Lower bounds from spin-reflection positivity for 1,8-naphthoquinodimethane in the Pariser–Parr–Pople model

The molecule is C₁₂H₁₀, with the SMILES [CH2]c1cccc2cccc([CH2])c12. Its 12 carbons, numbered in that order, have one π orbital each, and the 13 bonds are 1–2–…–11, 2–12, 6–12 and 10–12. The Hamiltonian is H = −t Σ hᵢⱼ + U Σ nᵢ↑nᵢ↓ + Σ Vᵢⱼ(nᵢ − 1)(nⱼ − 1), where hᵢⱼ = Σσ (c†ᵢσ cⱼσ + h.c.) hops along a bond. Here t = 2.4 eV and U = 11.26 eV. The geometry is idealized as flat, with bonds of 1.4 Å, regular rings and radial bonds from the rings. The last sum has each pair of atoms once. At r Å apart, Vᵢⱼ is Ohno's form U/√(1 + (Ur/14.4)²) rounded to 0.01 eV, which at the shortest distances gives 7.59 eV at 1.40 Å, 5.25 eV at 2.425 Å and 4.68 eV at 2.80 Å.

E(M) is the lowest energy of this finite lattice model with 12 π electrons and Sᶻ = M, that is, with total spin at least M. We certify these energies and the spin gap.

Bounds are rounded outwards (lower ones down, upper ones up), unless marked ≈. Differences and percentages come from the printed numbers, and errors marked < are rounded up.

Atoms 1, 3, 5, 7, 9, 11 and 12 form one sublattice, against five in the other, and we start from half the difference, M = 1. Exchange particles and holes for the down spins, with a sign on one sublattice. A state becomes a 792×792 matrix W, indexed by the occupations a of seven up electrons and b of seven down holes. H acts as L(W) = TW + WT + D∘W, where T is the spinless hopping, ∘ multiplies entries, and D(a, b) = ½Σᵢⱼ Vᵢⱼ(aᵢ − bᵢ)(aⱼ − bⱼ) with Vᵢᵢ = 11.26 eV. Moving one electron from atom 1 to 2 costs D = 11.26 − 7.59 = 3.67 eV. The matrix V has no eigenvalue below 1.56 eV, so the cross term −a·Vb is minus a Gram matrix.

Replacing a Hermitian W by |W| can't raise that term and changes no other, so some lowest state has W₀ ⪰ 0 (Lieb). If W ≻ 0 and L(W) ⪰ eW, then E(1) tr(W₀W) = tr(W₀L(W)) ≥ e tr(W₀W). This matrix form of Barta's bound needs only 792×792 factorizations for 627,264 amplitudes. The Hückel levels are ±5.746, ±4.157, ±3.614, ±2.400 (twice) and 0 (twice) eV. W = 1 has L(W) = 2T, so the lowest seven give e ≈ 2×(−18.317) = −36.634 eV. The best determinant found gives −25.27494 eV and a converged Lanczos vector −26.58747 eV. Errors below are measured from the latter, as shares of the correlation energy between the two, 1.31253 eV.

The matrix exp(−βT) is a projected spin-density-wave state, and multiplying its entries by exp(−gD), a Jastrow factor, keeps it positive (β and g are in 1/eV). With tr W² = 1 and δ = 10⁻⁷ added to the diagonal, the largest e and the Rayleigh quotient bracket E(1) (a dash is below −100):

β | g = 0 | g = 0.02 | g = 0.05 | g = 0.07 | g = 0.1
0.3 | [−40, −23.6] | [−29.4, −23.3] | [−28.5, −22.7] | [−28.7, −22.1] | [−29.3, −21.1]
0.5 | [–, −25.0] | [−76, −25.3] | [−30.6, −25.4] | [−27.7, −25.2] | [−28.3, −24.7]
0.7 | [–, −25.1] | [–, −25.67] | [−44, −26.09] | [−30.0, −26.15] | [−28.8, −25.94]
1.5 | [–, −24.7] | [–, −25.4] | [−76, −26.13] | [−60, −26.36] | [−48, −26.41]
3 | [–, −24.6] | [–, −25.3] | [–, −26.06] | [–, −26.30] | [–, −26.38]
10 | [–, −24.6] | [–, −25.3] | [–, −26.06] | [–, −26.30] | [–, −26.38]

The best lower bound here, at β = 0.5 and g = 0.07, errs by 85%, and the best upper bound, at β = 1.5 and g = 0.1, by 14%. The latter state's own lower bound is worse than that of W = 1. Lanczos vectors grown from W = 1 needn't be positive, so δ is tuned for their lower bounds.

steps | least eigenvalue of W | δ | E(1) ≥ | error | E(1) ≤ | error
4 | −0.04 | 0.1 | −31.45 | 370% | −20.577 | 458%
8 | −0.01 | 0.1 | −28.22 | 124% | −25.706 | 67%
12 | −0.003 | 0.1 | −30.00 | 260% | −26.539 | 3.7%
16 | −7×10⁻⁴ | 0.003 | −28.89 | 175% | −26.5846 | 0.22%
24 | −7×10⁻⁵ | 3×10⁻⁴ | −26.76 | 13% | −26.58742 | 0.0038%
32 | −5×10⁻⁶ | 3×10⁻⁵ | −26.603 | 1.2% | −26.58747 | <0.0008%

After 89 Lanczos steps, W's eigenvalues begin 0.940, 0.161, 0.130, 0.117 and 0.111, and two of the 792 are below 10⁻⁷. With δ = 10⁻⁹ it proves −26.58748 ≤ E(1) ≤ −26.58747 eV, in 9.2 s. Other sectors go the same way.

M | size of W | free electrons | E(M) ≥ | E(M) ≤ | E(M) − E(M − 1)
0 | 924 | −36.634 | −26.5875 | −26.5874 | –
1 | 792 | −36.634 | −26.5875 | −26.5874 | [−0.0001, 0.0001]
2 | 495 | −31.834 | −22.9535 | −22.9533 | [3.6339, 3.6342]
3 | 220 | −27.034 | −18.8759 | −18.8758 | [4.0774, 4.0777]
4 | 66 | −19.806 | −13.5226 | −13.5225 | [5.3532, 5.3534]
5 | 12 | −11.492 | −7.7220 | −7.7219 | [5.8005, 5.8007]
6 | 1 | 0.000 | 0.0000 | 0.0000 | [7.7219, 7.7220]

So E(1) belongs to a triplet, no state lies more than 0.0001 eV below it, and the lowest state of higher spin is 3.6339 to 3.6342 eV above it, against 4.800 eV for free electrons.